Ising network of six spins with a mode that reaches one spin

With Pauli matrices X, Y, Z, and no cut-off on the quanta, whose energy is the unit,
H = h + a†a + gV(a + a†), g = 2,
h = 0.5(X₁ + X₂ + X₃ + X₄ + X₅ + X₆) − 0.5(Z₁Z₂ + Z₂Z₃ + Z₂Z₅ + Z₂Z₆ + Z₃Z₄ + Z₃Z₅ + Z₃Z₆ + Z₄Z₅ + Z₄Z₆ + Z₅Z₆),
V = X₂.
Enclose the lowest energy E.

Bounds are rounded outwards (lower ones down, upper ones up). Gaps come from the printed numbers.

h has the lowest level −5.556. With |A|² = A†A, dropping |a + gV|² leaves h − 4V² ≥ −9.557, where
V² = 1.
The bound ignores the commutators
C = [h, V] = −i(Z₁Y₂ + Y₂Z₃ + Y₂Z₅ + Y₂Z₆),
D = [V, C] = 2(Z₁Z₂ + Z₂Z₃ + Z₂Z₅ + Z₂Z₆),
C†C = 4 + 2(Z₁Z₃ + Z₁Z₅ + Z₁Z₆ + Z₃Z₅ + Z₃Z₆ + Z₅Z₆).

Eigenstates have ⟨[H, Va]⟩ = ⟨(C − V)a − gV²⟩ = 0. Adding cg times this and its adjoint turns the square into |a + g(1 − c)V − gcC|², and leaves h − g²[(1 + c²)V² − c(1 − c)D + c²C†C]. Its lowest level, a lower bound on E for any c, is at least −9.065 at c = 0.02, −8.866 at 0.03, −8.593 at 0.05, −9.221 at 0.1 and −11.018 at 0.15 (near the best of eleven values tried, 20 ms in all). For c = 0.05 the operator is
h − 4.01V² + 0.19D − 0.01C†C = −4.05 + 0.5(X₁ + X₂ + X₃ + X₄ + X₅ + X₆) − 0.12(Z₁Z₂ + Z₂Z₃ + Z₂Z₅ + Z₂Z₆) − 0.02(Z₁Z₃ + Z₁Z₅ + Z₁Z₆) − 0.5(Z₃Z₄ + Z₄Z₅ + Z₄Z₆) − 0.52(Z₃Z₅ + Z₃Z₆ + Z₅Z₆).

The adiabatic bound works with the coordinate q = (a + a†)/2 instead. The zero-point energy of an oscillator of frequency κ gives a†a ≥ (1 − κ²)q² − (1 − κ)/2, and what is left can be minimized at each q. The lowest level of h + 4qV is concave in q, so it lies above its chords, and its slope is at most 4 in size. At q = −2.4, −2, …, 2.4 it is at least −13.101, −11.529, −9.972, −8.446, −6.999, −5.816, −5.557, −6.504, −7.89, −9.395, −10.943, −12.511, −14.089. With κ = 0.05 the worst piece is −4.671 − 3.92q + 0.9975q² − 0.475, at q ≈ 1.965, so E ≥ −8.998. A finer and wider grid gives −8.997 at κ = 0.05, and a coherent state at q = 2 gives E ≤ −8.510.

Ritz gives −6.469 with 1 quantum, −7.142 with 2, −7.957 with 4, −8.467 with 8 and −8.5204954 with 16. From below, E ≥ x if every 64×64 pivot Fₙ = h + n − x − (n + 1)g²VFₙ₊₁⁻¹V is positive, where a completed square shows Fₙ ≥ n/2 for large n. With that and Ritz at 37 quanta, E is in [−8.5205038, −8.5205037] (0.2 s). Relative to the shift from h's level (≈ 2.96) the gaps are 35% (square), 2.4% (commutator) and 16% (adiabatic).

uncertified means | h | D | C†C
lowest level at c = 0 | −5.56 | 6.86 | 13.51
at c = 0.05 | −5.16 | 3.59 | 10.57
Ritz state, with ⟨a†a⟩ ≈ 3.8 | −4.66 | 1.25 | 10.15

As g varies, with the lower bounds on the left:
g | square | commutator (c) | adiabatic (κ) | E | coherent state
0.5 | −5.807 | −5.672 (0.15) | −5.784 (0.75) | [−5.633, −5.632] | −5.584
1 | −6.557 | −6.052 (0.15) | −6.277 (0.3) | [−5.958, −5.957] | −5.863
1.5 | −7.807 | −6.948 (0.1) | −7.334 (0.1) | [−6.893, −6.892] | −6.863
2 | −9.557 | −8.593 (0.05) | −8.997 (0.05) | [−8.521, −8.520] | −8.510
3 | −14.557 | −13.462 (0.03) | −13.933 (0.05) | [−13.437, −13.436] | −13.434
4 | −21.557 | −20.564 (0.02) | −20.908 (0) | [−20.409, −20.408] | −20.407